Casimir inequalities for a spin-(½, 1, 1, 1) Heisenberg strip with four sites and one hexagon per cell

Each cell n ∈ ℤ has spins aₙ, bₙ, cₙ and dₙ of lengths ½, 1, 1 and 1 (ħ = 1), and

H = Σₙ [4 (aₙ·bₙ + bₙ·bₙ₊₁) + aₙ·cₙ + dₙ·aₙ₊₁ + cₙ·dₙ].

Bound the ground-state energy per cell, e, in exact rationals by adding angular momenta.

Bounds are rounded outwards (lower ones down, upper ones up), but a fraction's decimal after ≈ is rounded to the nearest. The gap and percentages come from the printed bounds.

Averaged over n, let x = ⟨aₙ·bₙ⟩, y = ⟨aₙ·cₙ + dₙ·aₙ₊₁⟩/2, z = ⟨bₙ·bₙ₊₁⟩ and u = ⟨cₙ·dₙ⟩, so that e = 4x + 2y + 4z + u. A block here is two groups of spins, with one coupling inside each and one between them. The pairs in a group of total length A add up to [A(A + 1) − Σs(s + 1)]/2, and groups of lengths A ≥ B have a scalar product in [−B(A + 1), AB]. A block's lowest level, averaged over its images under the lattice's symmetries, is a linear inequality on the means, and a linear program combines these.

Single bonds give x ≥ −1, y ≥ −1, z ≥ −2 and u ≥ −2, so e ≥ −4 − 2 − 8 − 2 = −16.

Blocks of three spins:
- a₁·(b₁ + c₁) ≥ −½×(2 + 1), so x + y ≥ −3/2 (the last optimum had −2).
- d₁·(c₁ + a₂) ≥ −1×(3/2 + 1), so y + u ≥ −5/2 (was −3).
- b₂·(b₁ + b₃) ≥ −1×(2 + 1), so z ≥ −3/2 (was −2).
Then e = 3x + (x + y) + (y + u) + 4z ≥ −3 − 3/2 − 5/2 − 6 = −13. An optimal point is x = −1, y = −1/2, z = −3/2, u = −2.

Blocks of four spins:
- b₂·(b₁ + a₂ + b₃) ≥ −1×(5/2 + 1), so x + 2z ≥ −7/2 (was −4).
Then e = 2(x + y) + 2(x + 2z) + u ≥ −3 − 7 − 2 = −12. An optimal point is x = −1, y = −1/2, z = −5/4, u = −2. Such blocks of five or six gain nothing in x, y, z and u alone.

All two-group blocks of up to six among nine consecutive spins (ordered a₁, b₁, c₁, d₁, a₂, …), with 21 unknowns, stay at −12.

From above, take products of blocks in which two groups at full length are coupled to their least total spin. The projection theorem gives the moments, and a bond between blocks has their product. Periods of 1 and 2 cells were searched.
- Single spins, repeated every two cells: point a₁, d₁, b₂, c₂ up and b₁, c₁, a₂, d₂ down. Then x = −1/2, y = −1/2, z = −1 and u = −1, so e ≤ −8.
- Pairs: nothing lower was found.
- Up to five spins, repeated every two cells: couple a₁ + b₂ (spin 3/2) with b₁ + a₂ (spin 3/2) to a singlet, so that, for example, ⟨a₁·a₂⟩ = −5/12, ⟨b₁·b₂⟩ = −5/3 and ⟨a₁·b₁⟩ = −5/6; couple c₁ with d₁ to a singlet, so that ⟨c₁·d₁⟩ = −2; likewise c₂ with d₂. Then x = −5/6, y = 0, z = (−5/3 + 0)/2 = −5/6 and u = −2, so e ≤ −26/3 ≈ −8.6667.

Numerically, weighted clusters of 9 spins certify e ≥ −12.395 (0.2 s for the best cluster tried), and a matrix-product state of bond dimension 32 certifies e ≤ −10.553 (1 s). The gap between the rational bounds −12 and −26/3 is 3.33, about 32% of |e| ≈ 10.553.

The matrix-product state has x = −0.747, y = −0.436, z = −1.226 and u = −1.789 (uncertified). Its excess over −12, which includes its own error, is the sum of each inequality's slack times its multiplier:

inequality | slack | multiplier | product
x + y ≥ −3/2 | 0.317 | 2 | 0.634
x + 2z ≥ −7/2 | 0.301 | 2 | 0.602
u ≥ −2 | 0.211 | 1 | 0.211

These products, from the rounded means, add up to 1.447.

With coupling J on the y and u bonds, e = 4x + 2Jy + 4z + Ju. Other blocks then matter too:
- a₂·(d₁ + b₂ + c₂) ≥ −½×(3 + 1), so x + 2y ≥ −2.
- a₂·(d₁ + c₂) ≥ −½×(2 + 1), so y ≥ −3/4.

J | optimal x, y, z, u | e ≥
0 to 4 | −1, −1/2, −5/4, −2 | −9 − 3J
4 to 16 | −1/2, −3/4, −3/2, −7/4 | −8 − (13/4)J